Making a bootstrap see the offset charge of a Cooper-pair box with Josephson energy −0.5 cos φ − 3 cos 2φ

An island has H = 4(n − g)² + V in units of e²/2C, with V = −0.5 cos φ − 3 cos 2φ and offset charge g = 0.1. The phase has period 2π, and n = −i d/dφ counts Cooper pairs, with no cut-off. Bound the ground energy E₀.

Bounds, including those on ε and the shift, are rounded outwards (lower ones down, upper ones up). Gaps and percentages come from the printed numbers.

The charging energy is 4n² − 0.8n + 0.04. With u = exp(iφ), n − g has the same commutators as n, so squares alone can't prove more than the ground energy at g = 0. But charges are integers, which makes P = n(n − 1) nonnegative.

The bound that ignores the offset is min ε, where ε is the local energy of any exp F at g = 0. Take
  F = 0.17 cos φ + 0.16 cos 2φ
  ∂F = −0.17 sin φ − 0.32 sin 2φ
  ε = −0.2626 − 0.0376 cos φ − 0.3822 cos 2φ + 0.2176 cos 3φ + 0.2048 cos 4φ
A sum of squares proves ε ≥ −0.66, so E₀ ≥ −0.66. On the charge states −1, 0, 1, 2,
  H = [4.84, −0.25, −1.5, 0; −0.25, 0.04, −0.25, −1.5; −1.5, −0.25, 3.24, −0.25; 0, −1.5, −0.25, 14.44],
and the vector (0.09, 1, 0.12, 0.1) gives E₀ ≤ −0.16.

Level L imposes ⟨O†O⟩ ≥ 0 on products of up to L of V's exponentials, or up to L − 1 and one charge, and ⟨O†PO⟩ ≥ 0 on products of up to L − 1. The duals are checked exactly. The gap is the distance to the best upper bound, relative to the shift E₀(g) − E₀(0) ≈ 0.0350.

L | free moments | lower bound without P | with P | gap | seconds
1 | 8 | −0.652 | −0.652 | 10 | 0.02
2 | 20 | −0.3355 | −0.3051 | 0.27 | 0.02
3 | 32 | −0.33054 | −0.29566 | 0.0034 | 0.05
4 | 44 | −0.3304932 | −0.2955407 | 3.0×10⁻⁵ | 0.1
5 | 56 | −0.330492889 | −0.295539655 | 2.9×10⁻⁷ | 0.2

A trial state with |n| ≤ 30 gives E₀ ≤ −0.295539645. At g = 0, the last bound without P and a similar trial state put E₀(0) in [−0.330492889, −0.330492887], so the shift lies in [0.034953232, 0.034953244]. At level 2 the heaviest term with P is about 0.73 O†PO, with O ≈ 1 − 0.1u⁻¹ − 0.1u² − 0.1u⁻², rounded to tenths and without any smaller terms.

kept at level 3 (selected cases) | lower bound | part of the full gain
no P | −0.33054 | 0%
only ⟨P⟩ ≥ 0 | −0.33051 | 0.09%
⟨O†PO⟩ with up to one exponential | −0.29795 | 93.4%
everything | −0.29566 | 100%

The last optimum without P has ⟨n⟩ = g and ⟨n(n − 1)⟩ = −0.0029, which no integer charge allows.

As the offset varies:

g | E₀, from level 3 and a trial state
0.2 | [−0.19255, −0.19224]
0.3 | [−0.0288, −0.0273]
0.4 | [0.157, 0.175]
0.5 | [0.237, 0.299]